Six neutrons in the 0h11/2 shell with a schematic force: bounds on the lowest I = 3 level

Six neutrons occupy one j = 11/2 orbit, a finite basis of 12 states. In MeV,
H = 2 n₀ − 3 n₂ + n₆ − 2 n₈ − n₁₀,
where n_J counts the pairs of angular momentum J = 0, 2, …, 10. Bound E, the lowest of the three levels with total spin I = 3.

Bounds are rounded outwards (lower ones down, upper ones up), and the certificate's collected terms down. Gaps and percentages come from the printed numbers.

⟨H⟩ depends only on the mean n_J ≥ 0, so minimizing it under any conditions that every state obeys bounds E from below. There are 6·5/2 = 15 pairs, so E ≥ 15·(−3) = −45. Written as a sum over pairs, I² fixes X = 6 n₂ + 20 n₄ + 42 n₆ + 72 n₈ + 110 n₁₀ at I(I + 1) + 6·4·j(j + 1) = 12 + 858 = 870. These sum rules give −33.19, at n₂ = 35/11 and n₈ = 130/11.

The square of the rank-k multipole operator (k = 2, …, 11) can't be negative. Recoupled into pairs, it is G_k = 6 + 2 Σ R_k(J) n_J ≥ 0, with R_k(J) = −12{11/2 11/2 J; 11/2 11/2 k} (a 6j symbol). With v particles unpaired (the seniority), the quasi-spin Casimir gives n₀ = (6 − v)(8 − v)/24. The levels divide into 1 with v = 4 and 2 with v = 6, so n₀ ≤ 1/3.

Of these 11 inequalities the minimum violates four. Each step imposes the violated one that raises the bound most. Bounds come from the unrounded minima.
1. G₈ = 6 + (4862 n₀ − 2482 n₂ + 1921 n₄ − 1335 n₆ − 1173 n₈ − 77 n₁₀)/2431 is −2.95 there. Imposing G₈ ≥ 0 gives E ≥ −28.34, at n₂ ≈ 1.81, n₄ ≈ 1.74 and n₈ ≈ 11.45. In its place, G₆ (which was −2.1) would give −29.28, G₂ (which was −1.3) would give −32.96 and G₇ (which was −0.49) would give −33.06.
2. G₇ = 6 − (461890 n₀ − 204782 n₂ + 127585 n₄ − 114855 n₆ + 182055 n₈ + 27775 n₁₀)/230945 is −2.38 there. Imposing G₇ ≥ 0 gives E ≥ −28.07, at n₂ ≈ 2.70, n₄ ≈ 1.62, n₈ ≈ 9.30 and n₁₀ ≈ 1.38. In its place, G₂ (which was −2.0) would give −28.21 and G₆ (which was −1.5) would give −28.30.
3. G₆ = 6 + (4862 n₀ − 1258 n₂ − 425 n₄ + 1203 n₆ − 1335 n₈ − 803 n₁₀)/2431 is −1.24 there. Imposing G₆ ≥ 0 gives E ≥ −27.97, at n₀ ≈ 0.617, n₂ ≈ 3.15, n₄ ≈ 0.476, n₈ ≈ 8.99 and n₁₀ ≈ 1.77.
4. G₃ = 6 − (6006 n₀ + 3198 n₂ − 1058 n₄ − 2730 n₆ + 294 n₈ + 2574 n₁₀)/3003 is −0.82 there. Imposing G₃ ≥ 0 gives E ≥ −27.29, at n₀ ≈ 0.514, n₂ ≈ 2.94, n₄ ≈ 0.650, n₆ ≈ 0.225, n₈ ≈ 9.05 and n₁₀ ≈ 1.62. In its place, n₀ ≤ 1/3 would give −27.49.
5. Imposing n₀ ≤ 1/3 gives E ≥ −26.49, at n₀ = 1/3, n₂ ≈ 3.18, n₄ ≈ 0.906, n₆ ≈ 0.444, n₈ ≈ 7.93 and n₁₀ ≈ 2.21.
Now all 11 hold, and G₇ is no longer tight. For a certificate, subtract the conditions with rounded multipliers, collect terms, and give all 15 pairs the lowest coefficient:
H ≥ H − 0.865 G₈ − 2.816 G₆ − 0.2774 G₃ − 4.41 (1/3 − n₀) − 0.005381 (X − 870)
≥ −20.5390 − 0.3972 n₀ − 0.3965 n₂ − 0.3966 n₄ − 0.3967 n₆ − 0.3965 n₈ − 0.3966 n₁₀
≥ −20.5390 − 15·0.3972 ≥ −26.50. The unrounded certificate, which isn't printed, proves the stronger −26.49.
Leaving out one group at a time, the linear program falls to −33.06 without the even-rank G_k, to −27.49 without the odd-rank G_k and to −27.29 without seniority.

Trial states in this sector bound E from above. The one of seniority 4, with n_J ≈ 0.33, 1.49, 2.08, 3.34, 4.59, 3.17, gives E ≤ −12.82. One of greatest G₂, with n_J ≈ 0, 2.04, 2.33, 3.53, 3.10, 4.00, gives E ≤ −12.79. The best I = 3 vector in 51 determinants (20 ms), with n_J ≈ 0, 1.51, 3.18, 2.32, 4.70, 3.28, gives E ≤ −14.90. The best vector's excess of 11.60 MeV over −26.50 comes from the certificate's terms (multiplier times value in the unrounded state), led by 2.816·2.14 for G₆ (52%), 0.865·3.32 for G₈ (25%), 4.41·0.333 for (1/3 − n₀) (13%) and 0.2774·4.34 for G₃ (10%).

For O of the form a†a†a† (T1) or a†a†a (T2), the three-body terms of O†O + OO† ≥ 0 cancel, which leaves 28 matrix conditions on the n_J, of size ≤ 6. Step 5 violates 19, above all T1 at rank 3/2. That one implies −33 n₀ − 33 n₂ + 43 n₄ + 145 n₆ − 33 n₈ − 33 n₁₀ ≥ 0, where step 5 has −347, and this cut alone gives −21.16. With all 28, a minimum (uncertified) has n_J ≈ 0.19, 2.26, 1.69, 2.09, 6.07, 2.71.
conditions | E ≥ | gap | time
sum rules | −33.19 | 366% | <1 ms
linear program | −26.49 | 232% | <1 ms
+ T1 | −19.24 | 87% | 10 ms
+ T2 | −19.16 | 85% | 30 ms
Gaps to the upper bound are shares of the 5 MeV spread of the pair energies. So −19.16 ≤ E ≤ −14.90 MeV, with the lower bound from the T2 row, whose own certificate isn't printed.

Nearby spins have these numbers of levels, two lower bounds and upper bound.
I | levels | linear program | + T1, T2 | E ≤
0 | 3 | −27.41 | −19.22 | −18.43
2 | 4 | −27.35 | −19.20 | −13.10
3 | 3 | −26.49 | −19.16 | −14.90
4 | 6 | −27.21 | −19.06 | −17.77
5 | 3 | −26.39 | −18.91 | −15.44
6 | 7 | −26.99 | −18.74 | −17.64
7 | 4 | −26.25 | −18.54 | −14.16
8 | 6 | −26.69 | −18.31 | −16.91
The ground state lies at or below −18.43. Run on all 17 possible spins, listed or not, the linear program excludes none. Adding T1 and T2 leaves I ≤ 7, the least bound among the rest being −18.31 at I = 8.